Spin conditions in density-matrix bounds: AlP⁺, (7e, 8o)

The bond length is set to 2.48 Å. H is the Coulomb Hamiltonian of 7 electrons in the 8 natural orbitals of a CASSCF/cc-pVDZ solution, averaged equally over ⁴A₂ and ²A₂, with 10 inner orbitals (6 a₁, 2 b₁, 2 b₂) kept full. This finite model is defined by its integrals in double precision, and its lower bounds say nothing about the continuum.

Orbitals (C2v labels; main atomic weights; outer means beyond the valence shells):
1 (a₁): σ; P 3s 65%, Al 3s 16%
2 (a₁): mixed σ; Al 3s 44%, P 3p 31%
3 (a₁): nonbonding σ; Al 3p 35%, P 3p 32%, Al 3s 31%
4 (b₁), 5 (b₂): P 3pπ
6 (a₁): σ*; Al 3p 41%, P 3p 28%, non-valence 20%
7 (b₁), 8 (b₂): partly outer π

The determinant Φ with occupations |22111000⟩ and unpaired spins up lies at −582.3633 hartree. E is H's lowest quartet eigenvalue, in millihartree (mEh) from there, and −E will be called the correlation energy. How much does each way of imposing the spin tighten the lower bound, and can the bounds order the quartet and the doublet of this H?

Energy bounds are rounded outwards (lower ones down, upper ones up). The gaps and percentages that follow come from the printed numbers.

⟨H⟩ is linear in the one- and two-electron density matrices (the moments), so its minimum under conditions that every state obeys is a lower bound, here certified in interval arithmetic. The minimizing moments are called the optimum. With annihilators a, occupations n = a†a and their total N, ⟨B†B⟩ ≥ 0 for any linear combination B of monomials aa (D), a†a† (Q) or a†a (G). For aaa (T1) or a†aa (T2), the three-electron terms cancel in ⟨B†B + BB†⟩ ≥ 0. T2′ is ⟨B†B + CC†⟩ ≥ 0, where C is of type a†aa and B adds single annihilators to it.

Full CI (352 ⁴A₂ functions) gives a state Ψ with the leading weights |22111000⟩ 0.929, |21111100⟩ 0.020, |21211000⟩ 0.0071, |12111100⟩ 0.0044, |20111200⟩ 0.0039, |11121010⟩ 0.0028 and occupations 1.979, 1.936, 1.009, 0.997, 0.997, 0.045, 0.019, 0.019. Ψ proves E ≤ −54.197 and is numerically exact, so a lower bound's gap to that is its own slack. The lowest doublet (²A₂, led by |22111000⟩ 0.931, |21111100⟩ 0.018) is at most −25.491, the lowest sextet (⁶A₂, led by |21111100⟩ 0.951, |12111100⟩ 0.019) is at most 247.7 and the lowest octet (⁸B₂, led by |11111110⟩ 0.9995, |11110111⟩ 0.0004) is at most 731.6.

With only ⟨X(N − 7)⟩ = 0, for X = 1 or a†a, every spin is admitted. ⟨X(S_z − 3/2)⟩ = 0 admits every S ≥ 3/2. ⟨S²⟩ = 15/4 on spin-averaged moments admits mixtures, such as 5/8 doublet and 3/8 sextet (5/8×3/4 + 3/8×35/4 = 15/4). Those trial states give 5/8×(−25.491) + 3/8×247.7 ≈ 77.0, which is above E, so this mixture does no harm. One can also fix ⟨S²⟩ together with any S_z of the quartet. In the top component, S_z = 3/2, which is Ψ's and has 5 ↑ and 2 ↓ electrons, ⟨S₋S₊⟩ = 15/4 − 3/2×5/2 = 0, so ⟨XS₊⟩ = 0 as well.

Lower bounds on E, with gaps over the correlation energy (– was not run):
imposed | moments | DQG | DQG+T1 | DQG+T1+T2′ | seconds | ⟨S²⟩ at DQG
no spin | 352 | −89.9 (66%) | −75.8 (40%) | −56.043 (3.4%) | 0.1/0.3/1.7 | 3.32
S², averaged | 352 | −84.4 (56%) | −70.45 (30%) | −55.971 (3.3%) | 0.1/0.3/1.7 | 3.75
S_z = 3/2 alone | 876 | −62.02 (14%) | −56.92 (5.0%) | – | 0.6/1.0 | 3.76
S², S_z = 1/2 | 876 | −80.4 (48%) | −67.64 (25%) | – | 0.4/0.8 | 3.75
S², S_z = 3/2, S₊ | 876 | −61.55 (14%) | −56.87 (4.9%) | −54.337 (0.26%) | 0.5/0.9/6.8 | 3.75

The top component closes 76% of the averaged DQG gap.

With S_z = 3/2 alone, the DQG optimum breaks ⟨XS₊⟩ = 0 for X = a†₄↓a₄↑.
term of XS₊ | Ψ | that optimum
a†₁↑a†₄↓a₄↑a₁↓ | −0.001 | −0.001
a†₂↑a†₄↓a₄↑a₂↓ | 0.001 | 0.000
a†₃↑a†₄↓a₄↑a₃↓ | −0.002 | −0.001
n₄↓ − n₄↑n₄↓ | 0.001 | 0.006
a†₄↓a†₅↑a₅↓a₄↑ | 0.001 | 0.002
a†₄↓a†₆↑a₆↓a₄↑ | 0.000 | 0.000
a†₄↓a†₇↑a₇↓a₄↑ | 0.000 | 0.000
a†₄↓a†₈↑a₈↓a₄↑ | 0.000 | 0.000
sum | 0.000 | 0.006

Even in the top component, the DQG optimum violates T1, for example on orbitals 1 [σ] and 7, 8 [partly outer π]. For B = a₈↑a₇↑a₁↓ (braces are anticommutators), {B†, B} = n₁↓n₇↑n₈↑ + (1−n₁↓)(1−n₇↑)(1−n₈↑) = 1 − n₁↓ − n₇↑ − n₈↑ + n₁↓n₇↑ + n₁↓n₈↑ + n₇↑n₈↑ has the mean 0.008 in Ψ, but −0.002 in that optimum. Alone, this inequality gives E ≥ −61.53, closing 0.3% of the gap.

There too, the DQG optimum violates T2, for example on orbitals 4, 5 [P 3pπ] and 7, 8 [partly outer π]. Take B₁ = a†₅↓a₅↑a₄↑ and B₂ = a†₅↓a₈↑a₇↑.
rounded mean of | Ψ | DQG
{B₁†, B₁} = n₄↑n₅↑(1−n₅↓) + (1−n₄↑)(1−n₅↑)n₅↓ = n₅↓ + n₄↑n₅↑ − n₄↑n₅↓ − n₅↑n₅↓ | 0.9775 | 0.9749
{B₂†, B₂} = (1−n₅↓)n₇↑n₈↑ + n₅↓(1−n₇↑)(1−n₈↑) | 0.0029 | −0.0004
{B₁†, B₂} = [(1−n₅↓) + n₅↓]a†₄↑a†₅↑a₈↑a₇↑ = a†₄↑a†₅↑a₈↑a₇↑ | 0.0338 | 0.0445
The last column's −0.0004 for B₂ is already impossible, and the cross term makes it worse. For B = B₁ − 13B₂, ⟨B†B + BB†⟩ = 0.9749 − 169×0.0004 − 26×0.0445 = −0.2497, against 0.5888 in Ψ. Alone, this 2×2 block gains next to nothing.

With averaged moments, the DQG optimum violates T1, for example on orbitals 2 [mixed σ], 3 [nonbonding σ], 4 [P 3pπ] and 6 [σ*]. Take B₁ = a₄↑a₃↑a₂↓, B₂ = a₆↑a₄↑a₃↓ and B₃ = a₆↑a₄↓a₃↑.
rounded mean of | averaged Ψ | DQG
{B₁†, B₁} = n₂↓n₃↑n₄↑ + (1−n₂↓)(1−n₃↑)(1−n₄↑) = 1 − n₂↓ − n₃↑ − n₄↑ + n₂↓n₃↑ + n₂↓n₄↑ + n₃↑n₄↑ | 0.3258 | 0.3265
{B₂†, B₂} = n₃↓n₄↑n₆↑ + (1−n₃↓)(1−n₄↑)(1−n₆↑) | 0.1737 | 0.1720
{B₃†, B₃} = n₃↑n₄↓n₆↑ + (1−n₃↑)(1−n₄↓)(1−n₆↑) | 0.1639 | 0.1556
{B₁†, B₂} = −[n₄↑ + (1−n₄↑)]a†₂↓a†₃↑a₆↑a₃↓ = −a†₂↓a†₃↑a₆↑a₃↓ | −0.0587 | −0.0723
{B₁†, B₃} = −[n₃↑ + (1−n₃↑)]a†₂↓a†₄↑a₆↑a₄↓ = −a†₂↓a†₄↑a₆↑a₄↓ | −0.0107 | 0.0021
{B₂†, B₃} = [n₆↑ + (1−n₆↑)]a†₃↓a†₄↑a₄↓a₃↑ = a†₃↓a†₄↑a₄↓a₃↑ | 0.1547 | 0.1616
For B = B₁ + 3B₂ − 3B₃, the last column gives ⟨B†B + BB†⟩ = 0.3265 + 9×0.1720 + 9×0.1556 − 6×0.0723 − 6×0.0021 − 18×0.1616 = −0.0803, against 0.2916 in the averaged Ψ.

The doublet is bounded with averaged moments and ⟨S²⟩ = 3/4. With the top component's bounds and the two trial energies, that encloses its height above the quartet.
conditions | doublet ≥ | at least | at most
DQG | −65.2 | −65.2 − (−54.197) = −11.003 | −25.491 − (−61.55) = 36.059
DQG+T1 | −49.9 | −49.9 − (−54.197) = 4.297 | −25.491 − (−56.87) = 31.379
DQG+T1+T2′ | −27.81 | −27.81 − (−54.197) = 26.387 | −25.491 − (−54.337) = 28.846
DQG+T1 proves that the quartet is the lower of the two in these orbitals, and the last rung pins the splitting to a width of 2.459, or 8.6% of the trial energies' difference.